Proving Temple's hypothesis for ¹Σ⁺, ³Σ⁺ and ³Π in He₂H³⁺ (line, R = 0.8 bohr)

Two electrons move in the continuum around fixed nuclei: He(1), He(2) and H lie on a line in that order, with spacing R, where R = 0.8. In atomic units Ĥ = h₁ + h₂ + 1/r₁₂, with h = −∇²/2 − 2/r_He(1) − 2/r_He(2) − 1/r_H. Energies omit the nuclear repulsion, 2/0.8 + 4/0.8 + 2/1.6 = 8.75. The point group is C∞v, of whose rotations about the z axis only multiples of 45° are used to sort the states. In each of the sectors ¹Σ⁺ (totally symmetric), ³Σ⁺ and ³Π (transforming like x), the levels are E₀ ≤ E₁ ≤ …, with each multiplet counted once. How much repulsion must a bound on E₁ keep for Temple's inequality to bound E₀?

Bounds are rounded outwards (lower ones and ρ down, upper ones up). Gaps and widths come from the printed numbers, and the gaps are rounded up.

For a normalized ψ of K symmetrized correlated Gaussians, λ = ⟨Ĥ⟩ is an upper bound and r = (Ĥ − λ)ψ is the residual. If λ < ρ ≤ E₁, then (Ĥ − E₀)(Ĥ − ρ) ≥ 0, which gives Temple's E₀ ≥ λ − ‖r‖²/(ρ − λ). Even with half its kinetic energy, h is certified to stay above −8.2. So with T the electrons' kinetic energy and any s > 0, Ĥ + c ≥ (T + s)/2 for c = 16.4 + s/2. Dividing the product by Ĥ + c discounts the residual's short wavelengths, and gives the weighted bound E₀ ≥ λ − μ(ρ + c)/(ρ − λ) for a certified μ ≥ 2⟨r|(T + s)⁻¹|r⟩. Both norms are rounded up far enough to cover the rounding of λ.

The states of h below −0.61 are counted by the eigenvalues above 1 of its Birman–Schwinger kernel. Expanding that in 1950 Sturmians, with a bound on the rest, shows that eigenvalue number 31 is at most 0.949, so there are only 30: 10×σ + 6×π + 3×δ + φ. Gaussian orbitals |i⟩ approximate those, and 3×σ + 2×π more, marked °, allow for correlation. Bounds on their residuals prove h ≥ Σ eᵢ|i⟩⟨i| − 0.61(1 − P), where P projects on all 37. These are the main ones used below, with their radius about the centre of charge, their mean inverse distance from each kind of centre (which shows where they sit) and their e:

orbital | √⟨r²⟩ | ⟨1/r_He(1)⟩ | ⟨1/r_He(2)⟩ | ⟨1/r_H⟩ | e
1σ | 0.704 | 1.71 | 2.11 | 1.01 | −5.794
2σ | 1.07 | 1.55 | 1.30 | 1.22 | −3.621
1π | 1.41 | 0.84 | 0.91 | 0.71 | −2.451
3σ | 1.80 | 0.71 | 0.96 | 0.79 | −2.182
4σ | 2.0 | 0.75 | 0.65 | 0.75 | −1.628
5σ | 2.6 | 0.57 | 0.53 | 0.51 | −1.436
2π | 2.2 | 0.56 | 0.56 | 0.57 | −1.412
3π | 3.1 | 0.43 | 0.46 | 0.39 | −1.187
6σ | 3.6 | 0.37 | 0.45 | 0.39 | −1.084
4π | 3.7 | 0.33 | 0.32 | 0.33 | −0.799
9σ | 4.8 | 0.31 | 0.30 | 0.28 | −0.792
5π | 4.5 | 0.31 | 0.31 | 0.31 | −0.787
10σ | 6.1 | 0.23 | 0.27 | 0.24 | −0.647
7π° | 2.3 | 1.03 | 0.93 | 0.78 | −0.177
12σ° | 2.2 | 1.52 | 1.22 | 0.77 | −0.042
13σ° | 2.3 | 0.88 | 2.42 | 0.95 | 0.154

Without repulsion a configuration has its bare energy, the sum of its e. A state with an electron outside P is only known to lie above −5.794 − 0.61 = −6.404, a ceiling on every bound from these orbitals. Bazley's projection restores part of the repulsion: by Cauchy–Schwarz, 1/r₁₂ is at least the operator that is (Q r₁₂ Q)⁻¹ on a set Q of configurations and 0 elsewhere, so that replacement lowers every level. A bound is set either by an eigenvalue of the matrix inside Q or by something left outside. Q starts from the lowest two configurations. Each later step adds the lowest one outside if that holds the bound down, and otherwise the one that gains most at that step. The first few give a certificate: with their bare energies D on a diagonal and a rounded matrix M ≥ Q r₁₂ Q, completing squares in D + M⁻¹ − x leaves as many negative ones as there are eigenvalues below x. That is done with the exact M⁻¹ and shown rounded, without terms under 0.0005, and rounding M and x can leave it a little below the table's row for the same configurations. The conclusions use each table's last row, and not these short certificates. Each table also shows how far below λ the two bounds on E₀ fall with that ρ, rounded up.

¹Σ⁺ has 13·14/2 (σ⊗σ) + 8·9/2 (π⊗π) + 3·4/2 (δ⊗δ) + 1·2/2 (φ⊗φ) = 134 configurations. With K = 256 (33 s), λ = −10.2150010, ‖r‖² = 0.136, s = 5, c = 18.9 and μ = 3.69×10⁻⁶.

added to Q | its bare energy | ρ set by | ρ | ρ − λ | Temple gap | weighted gap
nothing |  | 1σ 2σ | −9.415 | 0.8000010 | 0.170 | 0.0000438
(1σ)² | −5.794 − 5.794 = −11.588 | 1σ 2σ | −9.415 | 0.8000010 | 0.170 | 0.0000438
1σ 2σ | −5.794 − 3.621 = −9.415 | Q's matrix | −8.390 | 1.8250010 | 0.0746 | 0.0000213
1σ 5σ | −5.794 − 1.436 = −7.230 | Q's matrix | −8.370 | 1.8450010 | 0.0738 | 0.0000211
1σ 12σ° | −5.794 − 0.042 = −5.836 | Q's matrix | −8.348 | 1.8670010 | 0.0729 | 0.0000209
1σ 9σ | −5.794 − 0.792 = −6.586 | Q's matrix | −8.334 | 1.8810010 | 0.0724 | 0.0000208
1σ 4σ | −5.794 − 1.628 = −7.422 | Q's matrix | −8.324 | 1.8910010 | 0.0720 | 0.0000207
all 134 |  | Q's matrix | −8.244 | 1.9710010 | 0.0691 | 0.0000200

Dropping the repulsion already gives ρ > λ. For the first three, with x = −8.372:

rows of M | rows of M⁻¹, to four decimals | diagonal of D + M⁻¹ − x
0.896  −0.014  −0.018 | 1.1166  0.0186  0.0100 | −2.0994
−0.014  0.977  −0.251 | 0.0186  1.0512  0.1066 | 0.0082
−0.018  −0.251  2.479 | 0.0100  0.1066  0.4143 | 1.5563

The quadratic form is about −2.099(v₁ − 0.009v₂ − 0.005v₃)² + 1.556(v₃ + 0.069v₂)² + 0.0010v₂². Outside Q nothing is below 1σ 3σ at −7.976, so E₁ ≥ −8.372, against the table's −8.370.

³Σ⁺ has 13·12/2 (σ⊗σ) + 8·7/2 (π⊗π) + 3·2/2 (δ⊗δ) = 109 configurations. With K = 256 (28 s), λ = −8.5840349, ‖r‖² = 0.180, s = 5, c = 18.9 and μ = 7.15×10⁻⁶.

added to Q | its bare energy | ρ set by | ρ | ρ − λ | Temple gap | weighted gap
nothing |  | 1σ 3σ | −7.976 | 0.6080349 | 0.297 | 0.0001285
1σ 2σ | −5.794 − 3.621 = −9.415 | 1σ 3σ | −7.976 | 0.6080349 | 0.297 | 0.0001285
1σ 3σ | −5.794 − 2.182 = −7.976 | Q's matrix | −7.425 | 1.1590349 | 0.156 | 0.0000708
1σ 6σ | −5.794 − 1.084 = −6.878 | 1σ 4σ | −7.422 | 1.1620349 | 0.155 | 0.0000707
1σ 4σ | −5.794 − 1.628 = −7.422 | Q's matrix | −7.413 | 1.1710349 | 0.154 | 0.0000702
1σ 13σ° | −5.794 + 0.154 = −5.640 | Q's matrix | −7.404 | 1.1800349 | 0.153 | 0.0000697
1σ 10σ | −5.794 − 0.647 = −6.441 | Q's matrix | −7.396 | 1.1880349 | 0.152 | 0.0000693
all 109 |  | Q's matrix | −7.375 | 1.2090349 | 0.149 | 0.0000682

Dropping the repulsion already gives ρ > λ. For the first three, with x = −7.414:

rows of M | rows of M⁻¹, to four decimals | diagonal of D + M⁻¹ − x
1.356  −0.069  −0.012 | 0.7390  0.0297  0.0065 | −1.2620
−0.069  1.822  −0.469 | 0.0297  0.5697  0.0767 | 0.0077
−0.012  −0.469  3.488 | 0.0065  0.0767  0.2970 | 0.8330

The quadratic form is about −1.262(v₁ − 0.024v₂ − 0.005v₃)² + 0.833(v₃ + 0.092v₂)² + 0.0013v₂². Outside Q nothing is below 1σ 4σ at −7.422, so E₁ ≥ −7.422.

³Π has 13·8 (σ⊗π) + 8·3 (π⊗δ) + 3·1 (δ⊗φ) = 131 configurations. With K = 256 (50 s), λ = −7.514206, ‖r‖² = 0.149, s = 5, c = 18.9 and μ = 1.70×10⁻⁵. This ψ also reaches ³Φ, which Bazley's bound puts above −6.404.

added to Q | its bare energy | ρ set by | ρ | ρ − λ | Temple gap | weighted gap
nothing |  | 1σ 2π | −7.206 | 0.308206 | 0.484 | 0.000646
1σ 1π | −5.794 − 2.451 = −8.245 | 1σ 2π | −7.206 | 0.308206 | 0.484 | 0.000646
1σ 2π | −5.794 − 1.412 = −7.206 | 1σ 3π | −6.981 | 0.533206 | 0.280 | 0.000381
1σ 3π | −5.794 − 1.187 = −6.981 | Q's matrix | −6.749 | 0.765206 | 0.195 | 0.000270
1σ 5π | −5.794 − 0.787 = −6.581 | Q's matrix | −6.741 | 0.773206 | 0.193 | 0.000268
1σ 7π° | −5.794 − 0.177 = −5.971 | Q's matrix | −6.731 | 0.783206 | 0.191 | 0.000265
2σ 4π | −3.621 − 0.799 = −4.420 | Q's matrix | −6.730 | 0.784206 | 0.191 | 0.000264
all 131 |  | Q's matrix | −6.723 | 0.791206 | 0.189 | 0.000262

Dropping the repulsion already gives ρ > λ. For the first three, with x = −6.75:

rows of M | rows of M⁻¹, to four decimals | diagonal of D + M⁻¹ − x
1.532  −0.043  −0.372 | 0.6732  0.0116  0.0828 | −0.8218
−0.043  2.190  0.043 | 0.0116  0.4569  −0.0051 | 0.0009
−0.372  0.043  3.020 | 0.0828  −0.0051  0.3414 | 0.1104

The quadratic form is about −0.822(v₁ − 0.014v₂ − 0.101v₃)² + 0.119(v₃ − 0.033v₂)² + 0.0010v₂². Outside Q nothing is below 1σ 4π at −6.593, so E₁ ≥ −6.75, against the table's −6.749.

Below, E₀ is enclosed by λ and the smallest gap. Separate Ritz calculations bound E₁ from above. The width of E₀'s enclosure is given relative to the ionization energy (the ion's ground energy, from a separate trial function, less this level's upper bound: −5.792 + 10.215 = 4.423 for ¹Σ⁺, −5.792 + 8.584 = 2.792 for ³Σ⁺, −5.792 + 7.514 = 1.722 for ³Π).

sector | leading configurations of E₀ → E₁ (uncertified) | E₀ | width | E₁ | E₁ − E₀
¹Σ⁺ | (1σ)² (98%) → 1σ 2σ (94%) | [−10.2150210, −10.2150010] | 0.00045% | [−8.244, −8.165] | [1.971, 2.051]
³Σ⁺ | 1σ 2σ (99%) → 1σ 3σ (96%) | [−8.5841031, −8.5840349] | 0.0024% | [−7.375, −7.362] | [1.209, 1.223]
³Π | 1σ 1π (97%) → 1σ 2π (92%) | [−7.514468, −7.514206] | 0.015% | [−6.723, −6.705] | [0.791, 0.810]

The second Ritz value of ψ's Gaussians, −8.163 in ¹Σ⁺, −7.358 in ³Σ⁺ and −6.691 in ³Π, is above E₁ and would be a false ρ. The lowest triplet is ³Σ⁺, as the same methods give ³Π ≥ −7.514468, ³Δ ≥ −6.646 and at least −6.404 in every other sector.